Slowest relaxation of a stirred mixture of 3 species

N particles react by
2A ⇌ 2C, k = 9 forward, 1 back
A + B ⇌ A + C, k = 3 forward, 2 back
2B ⇌ B + C, k = 3 forward, 2 back
2B ⇌ 2C, k = 9 forward, 4 back
at rates k·nn′/N, or k·n(n − 1)/N for like reactants. Bound the master equation's least nonzero decay rate Δ, over all compositions, as N → ∞.

All bounds are rounded outwards (lower ones down, upper ones up). The percentage width comes from the printed bounds.

Write dp/dt = −Hp/N. Detailed balance holds at A:B:C = 1:2:3, so H is similar to a sum of positive terms hᵢⱼ, one for each pair of particles. Two particles: H = [[18,0,0,−2], [0,24,−2,−8], [0,−6,2,0], [−18,−18,0,10]] on AA,BB,BC,CC; H = [[3,−2], [−3,2]] on AB,AC. So a pair term has norm at most 31.872.

Upper bounds. The fractions obey a′ = −18a² + 2c², b′ = −3ab + 2ac − 21b² + 2bc + 8c², c′ = 18a² + 3ab − 2ac + 21b² − 2bc − 10c². Near an equilibrium, linear observables are eigenfunctions up to an error of order 1/√N, so each nonzero eigenvalue x of the linearized dynamics is at least Δ. Its matrix is minus the Jacobian. For example, by composition A:B:C,
1:2:3 has [[12,0,−4], [0,27,−18], [−12,−27,22]]/2, x(2x² − 61x + 324) = 0, so Δ ≤ (61 − √1129)/4 ≤ 6.850.

Lower bounds. H² sums products of pair terms that coincide (≥ 0), share one particle (T) or are disjoint (R ≥ 0). If T + tR ≥ κH for n particles and some fixed t, averaging over the n-subsets of N particles gives T + tR(n − 3)/(N − 3) ≥ κH(N − 2)/(n − 2). For large N the left side is at most H², so Δ ≥ κ/(n − 2). For n = 3, κ is the least generalized eigenvalue away from the zero mode. On the classes of connected states on which H acts:
AAA,ABB,ABC,ACC: H = [[54,0,0,−2], [0,30,−4,−8], [0,−12,7,−4], [−54,−18,−3,14]], T = [[1944,0,6,−80], [0,330,−62,−64], [216,−186,68,−16], [−2160,−144,−12,160]], 9κ³ − 483κ² + 6290κ − 21376 = 0, κ = 5.442
AAB,AAC,BBB,BBC,BCC,CCC: H = [[24,−4,0,0,−2,0], [−6,22,0,0,0,−6], [0,0,72,−4,−8,0], [0,0,−18,28,−4,−24], [−18,0,−54,−6,14,0], [0,−18,0,−18,0,30]], T = [[246,−164,0,12,−20,24], [−246,236,0,72,12,−144], [0,0,3492,−248,−400,96], [72,288,−1116,548,32,−576], [−180,72,−2700,48,376,0], [108,−432,324,−432,0,600]], 93κ⁵ − 8469κ⁴ + 240706κ³ − 2580870κ² + 8524344κ + 972928 = 0, κ = −0.1104
That proves nothing.
For n = 4, t = 1, κ is the least generalized eigenvalue away from the zero mode. On the classes of connected states on which H acts:
the 9 states connected to AAAA: κ = 1.999
AAAB,AAAC,ABBB,ABBC,ABCC,ACCC: H = [[63,−6,0,0,−2,0], [−9,60,0,0,0,−6], [0,0,81,−6,−8,0], [0,0,−27,36,−8,−24], [−54,0,−54,−12,21,−6], [0,−54,0,−18,−3,36]], T + R = [[3006,−708,0,24,−112,48], [−1062,2868,0,72,36,−408], [0,0,4914,−492,−496,192], [432,864,−2214,1182,−92,−864], [−3024,648,−3348,−138,748,−168], [648,−3672,648,−648,−84,1200]], κ = 16.43
So Δ ≥ 0.999.

Lower bounds on Δ as n grows. Knabe's version uses only the n-particle gap ε and the pair term's norm, and the other columns are κ/(n − 2):
n | largest matrix | gap ε of H ≥ | Knabe (ε − 31.872)/(n − 2) | t = 0 | t = 1 | t = 100 | seconds
3 | 6 | 9.506 | none | fails (≈ −0.11) | fails (≈ −0.11) | fails (≈ −0.11) | 0.01
4 | 9 | 19.15 | none | 0.506 | 0.999 | 2.58 | 0.02
5 | 12 | 23.44 | none | 0.788 | 1.53 | 3.66 | 0.02
7 | 20 | 30.11 | none | 1.03 | 2.24 | 5.19 | 0.03
10 | 36 | 43.76 | 1.486 | 1.16 | 3.10 | 6.28 | 0.04
15 | 72 | 75.01 | 3.31 | 1.25 | 4.31 | 6.756 | 0.06
25 | 182 | 150 | 5.136 | 1.31 | 5.70 | 6.837 | 0.3

So 6.837 ≤ Δ ≤ 6.850, a width of 0.19% of the upper bound. A worst state (uncertified) at n = 25, t = 100 has mean composition 19:33:48%, against 17:33:50% for the best equilibrium above.